Free energy of the three-level solid-on-solid model on the triangle-centred kagome lattice

The infinite triangle-centred kagome lattice has sites A to E in each cell (x,y). The bonds are A–B, A–C(−1,0), A–E(0,−1), B–C, B–C(−1,0), B–D, B–E, B–E(0,−1), C–D, C–E, C–E(1,−1), D–E and their translates, where a bare letter means cell 0. Each site has a height h = 0 to 2, with steps gᵢⱼ = |hᵢ − hⱼ|, and eᵢ is 1 at either wall (h = 0 or 2) and 0 between them. The Boltzmann weight has a factor (2/3)^gᵢⱼ for each bond and (4/3)^eᵢ for each site. Z sums these weights on a box of N sites with free boundaries. Bound p = lim (ln Z)/N, which is −βf per site.

Bounds are rounded outwards (lower ones down, upper ones up). Gaps and percentages come from the printed numbers.

Give the states 0, 1, 2 independent probabilities (13/20, 1/4, 1/10) on A and D; (26/33, 2/11, 1/33) on B, C and E. By Gibbs–Bogoliubov, p is at least any state's entropy plus its mean log weight, here 0.7050 + 1.1171 ln(2/3) + (87/110) ln(4/3), so p ≥ 0.4795.

Order the sites by y, then x, then letter, and write the weight as a product of one factor W per site, which depends on that site and on a few earlier ones, its shield. Summing over the last site turns its W into a number R(shield), and so on backwards, so each site multiplies Z by between min R and max R. Moving a positive factor from some sites in one W to their translates in another leaves p unchanged, and can make R more even. Each site is numbered 0, and its shield 1, 2, … is the first k of its list, but always includes those before the semicolon, with which it interacts.
A: C(−1,0), E(0,−1); E(1,−1), E(−1,0), E(2,−1), E(−2,0)
B: A, C(−1,0), E(0,−1); E(1,−1), E(−1,0), E(2,−1)
C: B, E(1,−1); E(2,−1), E(−1,0), E(3,−1), E(−2,0)
D: C, B; E(−1,0), E(2,−1), E(−2,0), E(1,−1)
E: D, C, B; E(−1,0), E(2,−1), E(−2,0)
Shield states are listed up to reflecting the heights.

With nothing moved, only the sites that interact with site 0 matter.
A: W = (2/3)^(g₀₁ + g₀₂) · (4/3)^e₀, so R(00) = 4/3 + 4/9 + 64/243 = 496/243, R(01) = R(10) = 8/9 + 2/3 + 32/81 = 158/81, R(02) = 2×16/27 + 4/9 = 44/27, R(11) = 2×16/27 + 1 = 59/27.
B: W = (2/3)^(g₀₁ + g₀₂ + g₀₃) · (4/3)^e₀, so R(000) = 1.3333 + 0.2963 + 0.1171 ≈ 1.747, R(001) = R(010) = R(100) = 0.889 + 0.444 + 0.176 = 1.509, R(002) = R(020) = R(022) = 0.593 + 0.296 + 0.263 = 1.152, R(011) = R(101) = R(110) = 0.593 + 0.667 + 0.263 = 1.523, R(012) = R(021) = R(102) = 2×0.3951 + 0.4444 ≈ 1.235, R(111) = 2×0.395 + 1 = 1.790.
C: W = (2/3)^(g₀₁ + g₀₂) · (4/3)^e₀, so R(00) = 4/3 + 4/9 + 64/243 = 496/243, R(01) = R(10) = 8/9 + 2/3 + 32/81 = 158/81, R(02) = 2×16/27 + 4/9 = 44/27, R(11) = 2×16/27 + 1 = 59/27.
D: W = (2/3)^(g₀₁ + g₀₂) · (4/3)^e₀, so R(00) = 4/3 + 4/9 + 64/243 = 496/243, R(01) = R(10) = 8/9 + 2/3 + 32/81 = 158/81, R(02) = 2×16/27 + 4/9 = 44/27, R(11) = 2×16/27 + 1 = 59/27.
E: W = (2/3)^(g₀₁ + g₀₂ + g₀₃) · (4/3)^e₀, so R(000) = 1.3333 + 0.2963 + 0.1171 ≈ 1.747, R(001) = R(010) = R(100) = 0.889 + 0.444 + 0.176 = 1.509, R(002) = R(020) = R(022) = 0.593 + 0.296 + 0.263 = 1.152, R(011) = R(101) = R(110) = 0.593 + 0.667 + 0.263 = 1.523, R(012) = R(021) = R(102) = 2×0.3951 + 0.4444 ≈ 1.235, R(111) = 2×0.395 + 1 = 1.790.
Hence, rounding outwards, 44/27 × 1.152 × 44/27 × 44/27 × 1.152 ≤ e^(5p) ≤ 59/27 × 1.791 × 59/27 × 59/27 × 1.791, and 0.349 ≤ p ≤ 0.703.

At k = 2, move factors from 1,2 of A to 0,2 of C; 1,2 of B to 0,1 of A; 1,3 of B to 0,2 of A; 2,3 of B to 0,2 of C; 1,2 of D to 0,1 of C; 2,3 of E to 0,1 of C; 1,2 of E to 0,1 of D and 1,3 of E to 0,2 of D.
A: W = (2/3)^(g₀₁ + g₀₂) · (4/3)^e₀ · (6/5)^g₁₂ · (9/10)^(g₀₁ + g₀₂), so R(00) = 1.333 + 0.360 + 0.173 = 1.866, R(01) = R(10) = 0.960 + 0.720 + 0.346 = 2.026, R(02) = 2×0.6912 + 0.5184 ≈ 1.901, R(11) = 2×0.480 + 1 = 1.960.
B: W = (2/3)^(g₀₁ + g₀₂ + g₀₃) · (4/3)^e₀ · (10/9)^(g₁₂ + g₁₃ + g₂₃), so R(000) = 1.3333 + 0.2963 + 0.1171 ≈ 1.747, R(001) = R(010) = R(100) = 1.097 + 0.549 + 0.217 = 1.863, R(002) = R(020) = R(022) = 0.903 + 0.452 + 0.401 = 1.756, R(011) = R(101) = R(110) = 0.732 + 0.823 + 0.325 = 1.880, R(012) = R(021) = R(102) = 2×0.6021 + 0.6774 ≈ 1.882, R(111) = 2×0.395 + 1 = 1.790.
C: W = (2/3)^(g₀₁ + g₀₂) · (4/3)^e₀ · (5/6)^(g₀₁ + g₀₂) · (9/10)^(g₀₁ + g₀₂), so R(00) = R(11) = 4/3 + 1/4 + 1/12 = 5/3, R(01) = R(10) = 2/3 + 1/2 + 1/6 = 4/3, R(02) = 2×1/3 + 1/4 = 11/12.
D: W = (2/3)^(g₀₁ + g₀₂) · (4/3)^e₀ · (6/5)^g₁₂ · (9/10)^(g₀₁ + g₀₂), so R(00) = 1.333 + 0.360 + 0.173 = 1.866, R(01) = R(10) = 0.960 + 0.720 + 0.346 = 2.026, R(02) = 2×0.6912 + 0.5184 ≈ 1.901, R(11) = 2×0.480 + 1 = 1.960.
E: W = (2/3)^(g₀₁ + g₀₂ + g₀₃) · (4/3)^e₀ · (10/9)^(g₁₂ + g₁₃ + g₂₃), so R(000) = 1.3333 + 0.2963 + 0.1171 ≈ 1.747, R(001) = R(010) = R(100) = 1.097 + 0.549 + 0.217 = 1.863, R(002) = R(020) = R(022) = 0.903 + 0.452 + 0.401 = 1.756, R(011) = R(101) = R(110) = 0.732 + 0.823 + 0.325 = 1.880, R(012) = R(021) = R(102) = 2×0.6021 + 0.6774 ≈ 1.882, R(111) = 2×0.395 + 1 = 1.790.
Hence, rounding outwards, 1.866 × 1.746 × 11/12 × 1.866 × 1.746 ≤ e^(5p) ≤ 2.026 × 1.882 × 5/3 × 2.026 × 1.882, and 0.455 ≤ p ≤ 0.638.

Next, arbitrary moved factors are optimized for each side separately, the lower one by a local search. The upper bound is then the Markov entropy decomposition, which replaces the entropy per site by that of a site given its shield. Gaps are relative to Δ = p − 0.4254, the gain over uniformly random states, which is 0.140 at the midpoint of the best bounds.
k | shield states | p ≥ | p ≤ | gap/Δ | time
2 | 43 | 0.536 | 0.601 | 46% | 0.2 s
3 | 70 | 0.536 | 0.601 | 46% | 0.1 s
4 | 205 | 0.557 | 0.574 | 12% | 0.3 s
5 | 610 | 0.560 | 0.571 | 7.9% | 1 s
6 | 1,825 | 0.5633 | 0.5678 | 3.2% | 21 s

The Bethe approximation, 0.5329, lies 22% of Δ below the best lower bound. At k = 4, the upper bound is 0.703 with nothing moved, 0.667 with one-site factors, 0.575 with pairs and 0.574 with triples, as with all factors.

The local distribution that attains the k = 6 upper bound has, uncertified, ⟨gᵢⱼ⟩ = 0.549 and ⟨eᵢ⟩ = 0.659, against 0.465 and 0.791 in the product state. With the weight (4/3)^(eᵢ) changed to w^(eᵢ), the bounds on p are these.
w | product state ≥ | k = 4 ≥ | k = 4 ≤
11/10 | 0.379 | 0.4472 | 0.4554
6/5 | 0.415 | 0.494 | 0.507
5/4 | 0.433 | 0.518 | 0.532
4/3 | 0.479 | 0.557 | 0.574
3/2 | 0.576 | 0.634 | 0.657
5/3 | 0.666 | 0.711 | 0.736
5/2 | 1.029 | 1.051 | 1.075